The ground-state spin of Fe₄Cr₃ as an elongated triangular pyramid

Sites 1, 2, 3, 7 are Fe³⁺ (s = 5/2); sites 4, 5, 6 are Cr³⁺ (s = 3/2). H = Σ J Sᵢ·Sⱼ over 12 bonds (model values, cm⁻¹):
J = 30 on 1–2, 1–3
J = 10 on 1–7, 2–3, 2–7, 3–7
J = 4 on 4–5, 4–6, 5–6
J = −4 on 1–4, 2–5, 3–6
Without diagonalizing, which total spin from 1/2 to 29/2 has the least energy E(S)? M is the total Sᶻ.

Bounds are rounded outwards (lower ones down, upper ones up). Differences and the percentage come from the printed bounds.

Lieb–Mattis fails on the loop 1–2–3–1, with its 3 antiferromagnetic bonds. A best collinear state turns 2, 3, 5, 6 down and frustrates 1–7, 2–3, 5–6, for an energy −697 + 2×134 = −429 and |M| = 3/2.

S(A) sums the spins on the sites A, and a ⊗ b → c gives the sizes of two spins and of their sum. In a coupled state Sᵢ acts as gᵢS(A) (projection theorem), with g = 1 at first. Joining A to B adds the energy K times the product S(A)·S(B), where K = Σ J gᵢgⱼ over the bonds between them:
  Align S(2,3) to 5: g = 1/2, inner bonds 10×6.25 = 62.5.
  S₁ with S(2,3), 5/2 ⊗ 5 → 5/2: product (8.75 − 8.75 − 30)/2 = −15, K = 2×30×(1/2) = 30, energy −450; g scales by (8.75 − 15)/8.75 = −5/7 and 12/7.
  S(1,2,3) with S₆, 5/2 ⊗ 3/2 → 4: product (20 − 8.75 − 3.75)/2 = 3.75, K = −4×(6/7) = −24/7, energy −90/7; g scales by (8.75 + 3.75)/20 = 5/8 and 3/8.
  S(1,2,3,6) with S₇, 4 ⊗ 5/2 → 3/2: product (3.75 − 20 − 8.75)/2 = −12.5, K = 10×(−25/56) + 2×10×(15/28) = 6.25, energy −78.125; g scales by (20 − 12.5)/3.75 = 2 and −1.
  S(1,2,3,6,7) with S₅, 3/2 ⊗ 3/2 → 3: product (12 − 3.75 − 3.75)/2 = 2.25, K = −4×(15/14) + 4×(3/4) = −9/7, energy −81/28; g scales by 1/2 and 1/2.
  S(1,2,3,5,6,7) with S₄, 3 ⊗ 3/2 → 3/2: product (3.75 − 12 − 3.75)/2 = −6, K = −4×(−25/56) + 4×(1/2) + 4×(3/8) = 37/7, energy −222/7.
So min E ≤ 62.5 − 450 − 90/7 − 78.125 − 81/28 − 222/7 = −28733/56, with S = 3/2. A matrix-product state certifies E(3/2) ≤ −518.77. Any sector with a lower bound above that is out.

Split H − 10M into solvable pieces, whose minima add up to a lower bound. M′ is a piece's own M:
  −4 S₁·S₄ is least at 5/2 ⊗ 3/2 → 4: 4×(−3.75) = −15
  −4 S₂·S₅ is least at 5/2 ⊗ 3/2 → 4: 4×(−3.75) = −15; likewise S₃·S₆
  20 S₁·S(2,3) is least at 5/2 ⊗ 5 → 5/2: 20×(−15) = −300
  2 S(4,5,6)² − 10M′ is least at spin 3/2: 2×3.75 − 10×(3/2) = −7.5
  5 S(1,2,3,7)² − 10M′ is least at spin 0: 5×0 − 10×0 = 0
Bonds in several pieces get their full J: 20 + 10 = 30 on 1–2 (and bonds equivalent by symmetry). The pieces' fields total 10 on every site. Subtract the squares' s(s+1) terms, 197.5. The sum is −15 − 2×15 − 300 − 7.5 − 197.5 = −550, so at M = S, E(S) ≥ −550 + 10S. That reaches −518.77 at S ≈ 3.12, and excludes S ≥ 7/2.

A moment bound minimizes ⟨H⟩ requiring only ⟨O†O⟩ ≥ 0 for spin polynomials O of a given degree (at degree 3, scalars and vectors on connected sites), and that S² acts as S(S+1) in the moments used. Optimality adds two facts about a sector's lowest state: ⟨[H, Sᵢ·Sⱼ×Sₖ]⟩ = 0, and ⟨[O, [H, O]]⟩ ≥ 0 for O = Σ c Sᵢ·Sⱼ. Certified bounds on E(S) (costs are for S = 3/2):
S | multiplets | degree 1 (13 moments, <0.1 s) ≥ | degree 2 (140, <0.1 s) ≥ | + optimality (140, 0.2 s) ≥ | + degree 3 (772, 1 s) ≥ | trial ≤
1/2 | 462 | −603.54 | −519.04 | −518.81 | −518.08 | −518.04
3/2 | 852 | −608.74 | −519.31 | −519.26 | −518.79 | −518.77
5/2 | 1114 | −600.21 | −511.01 | −510.93 | −510.15 | −510.06
The spins not listed are already excluded.

Degree 1 removes none; degree 2 removes S = 5/2; optimality removes none; degree 3 removes S = 1/2. E(3/2) is enclosed to 0.02 cm⁻¹ (0.0039% of 518.77). So the ground state has S = 3/2, as the collinear state suggests. The lowest level of another spin lies between −518.08 + 518.77 = 0.69 and −518.04 + 518.79 = 0.75 cm⁻¹ higher.

Uncertified mean ⟨Sᶻᵢ⟩ at M = S = 3/2 in the last relaxation (trial state in brackets): −1.20 (−1.20) on {1}, 1.35 (1.35) on {2,3}, −0.90 (−0.90) on {4}, 1.14 (1.14) on {5,6}, −1.37 (−1.37) on {7}. Over all sites they add up to M, apart from rounding.